Local-energy lower bounds in the S sector of charges −2, −1, +3 with masses 1, 2, 6

Particles 1, 2 and 3 have charges −2, −1, +3 and masses 1, 2, 6, and move in continuous space. With ħ = 1,
H = p₁²/2 + p₂²/4 + p₃²/12 − 6/r₁ − 3/r₂ + 2/r₁₂,
where r₁ and r₂ are measured from particle 3 and p₃ = −p₁ − p₂.
The S sector has L = 0 and even parity. Its continuum starts at E∞ = −108/7, the 1s energy of the pair (1, 3), whose reduced mass is 6/7. Bound the bottom E₁ of its spectrum from below without knowing any higher level, with gaps relative to the binding energy B = E∞ − E₁.

Bounds and the final range are rounded outwards (lower ends down, upper ends up). Gaps come from the printed numbers.

Barta's inequality. Take φ = exp(−S), which needn't be normalizable. Writing ψ = φf gives ⟨H⟩ = ∫ |φ|² Σᵢ|∇ᵢf|²/(2mᵢ) + ⟨Hφ/φ⟩, so E₁ is at least the infimum of the local energy Hφ/φ = V + Σᵢ(ΔᵢS − |∇ᵢS|²)/(2mᵢ). The poles of the potential V cancel if S's slope in each distance is exactly that pair's reduced mass times its attraction, here (6/7) × 6, 1.5 × 3 and −(2/3) × 2. That gives S₀ = (36/7)r₁ + 4.5r₂ − (4/3)r₁₂ and, with θᵢ the angle at particle i,
Hφ/φ = −1975/84 + (48/7) cos θ₁ + 3 cos θ₂ − (27/7) cos θ₃.
This is least on a straight line, since a stationary triangle would need all three cosines' coefficients to share a strict sign. With particle 1, 2 or 3 in the middle it is −2623/84, −1975/84 or −823/84, so E₁ ≥ −2623/84. Dropping the repulsion and p₃² gives −27, which is better. From above, 126 Hylleraas terms give E₁ ≤ −16.969, which sets the scale B ≈ 1.540.

Cubic corrections. Take S = S₀ + P/(ℓ² + r₁² + r₂²) with ℓ = 0.7, where the cubic P leaves those slopes unchanged wherever two particles meet. Hφ/φ is concave in P, so the best P solves a convex problem. Its terms were dropped one at a time, always the one least missed on a sample of triangles. The table admits them in the reverse order, and gives the best bound so far:
term added | E₁ ≥ | gap/B
r₂(r₁² − r₁₂²) | −2623/84 | 9.3
r₁₂² | −26.78 | 6.4
r₁³ | −23.81 | 4.4
r₂³ | −23.41 | 4.2
r₁₂³ | −22.79 | 3.8
r₁(r₂² − r₁₂²) | −22.52 | 3.6
[r₁r₂(r₁ + r₂ − r₁₂) + r₁₂(r₁² + r₂²)/2] | −21.37 | 2.9
r₁² | −21.06 | 2.7
r₂² | −20.79 | 2.5
r₁₂(r₁² − r₂²) | −20.7 | 2.4
With all the terms, ℓ = 0.1 gives −21.59, ℓ = 0.3 gives −20.82 and ℓ = 2 gives −23.29.

Certificates. Clearing denominators turns Hφ/φ − E into a polynomial of degree 11, and its Bernstein coefficients are checked to be nonnegative on boxes of size and shape that cover all triangles, however large. With P's coefficients rounded, which can cost a little,
P = 0.487r₁₂² − 1.16r₂(r₁² − r₁₂²) proves E₁ ≥ −26.85;
P = 0.9r₁₂² − 0.86r₁³ − 0.65r₂(r₁² − r₁₂²) proves E₁ ≥ −23.83;
P = 0.428r₁² + 0.799r₂² + 0.926r₁₂² − 2.05r₁³ − 3.03r₂³ − 1.45r₁₂³ − 1.42r₁(r₂² − r₁₂²) − 2.2r₂(r₁² − r₁₂²) + 1.72[r₁r₂(r₁ + r₂ − r₁₂) + r₁₂(r₁² + r₂²)/2] proves E₁ ≥ −20.81. On a few triangles, the local energy of S₀ compares as follows with that for the last P, whose three parts use the unrounded slopes:
r₁, r₂, r₁₂ | Hφ/φ for S₀ | S's three slopes | V | terms linear in S | quadratic term | Hφ/φ
0.2, 0.4, 0.4 | −20.1 | 4.96, 3.75, 0.131 | −32.5 | 33.6 | −20.2 | −19.1
0.2, 0.4, 0.6 | −9.8 | 5.10, 4.14, 0.0817 | −34.17 | 34.21 | −17.97 | −17.93
0.2, 1, 0.8 | −31.2 | 5.09, 1.57, 0.773 | −30.5 | 31.4 | −14.4 | −13.5
0.2, 1, 1.2 | −9.8 | 5.27, 2.07, 0.281 | −31.3 | 30.9 | −17.7 | −18.1
0.4, 0.2, 0.2 | −23.5 | 4.29, 4.42, −0.414 | −20.0 | 23.7 | −19.7 | −16.0
0.8, 1, 0.2 | −31.2 | 4.42, 2.42, −0.598 | −0.5 | 4.7 | −17.3 | −13.1
1, 0.4, 0.8 | −20.6 | 2.97, 4.29, 0.295 | −11.00 | 9.73 | −13.36 | −14.63
1.2, 1.6, 2 | −17.0 | 4.14, 2.29, 0.301 | −5.9 | 3.3 | −12.8 | −15.4

What holds the cubic bound down at ℓ = 0.7. The dual optimum (uncertified) is a distribution over the triangles where Hφ/φ is least. Each row merges nearby triangles and shows the heaviest:
weight | r₁, r₂, r₁₂
54% | 0.309, 0.557, 0.723
22% | 0.177, 0.177, ≈ 0 (flat)
7% | infinitely large, as ≈ 0 : 1.00 : 1.00 (flat)
7% | 0.370, 0.030, 0.340 (flat)
6% | infinitely large, as 1.00 : 1.00 : ≈ 0 (flat)
4% | ≈ 0, 0.432, 0.432 (flat)
< 1% | all others

Higher degrees. Take S = S₀ + P/(ℓ² + r₁² + r₂²)ⁿ, with P of degree 2n + 1 and ℓ from a coarse scan:
n | coefficients | ℓ | E₁ ≥ | gap/B | seconds
1 | 10 | 0.7 | −20.7 | 2.4 | 0.8
2 | 40 | 0.5 | −17.503 | 0.35 | 5
3 | 98 | 0.3 | −17.082 | 0.073 | 40
So −17.082 ≤ E₁ ≤ −16.969. The binding energy lies between 1.540 and 1.654.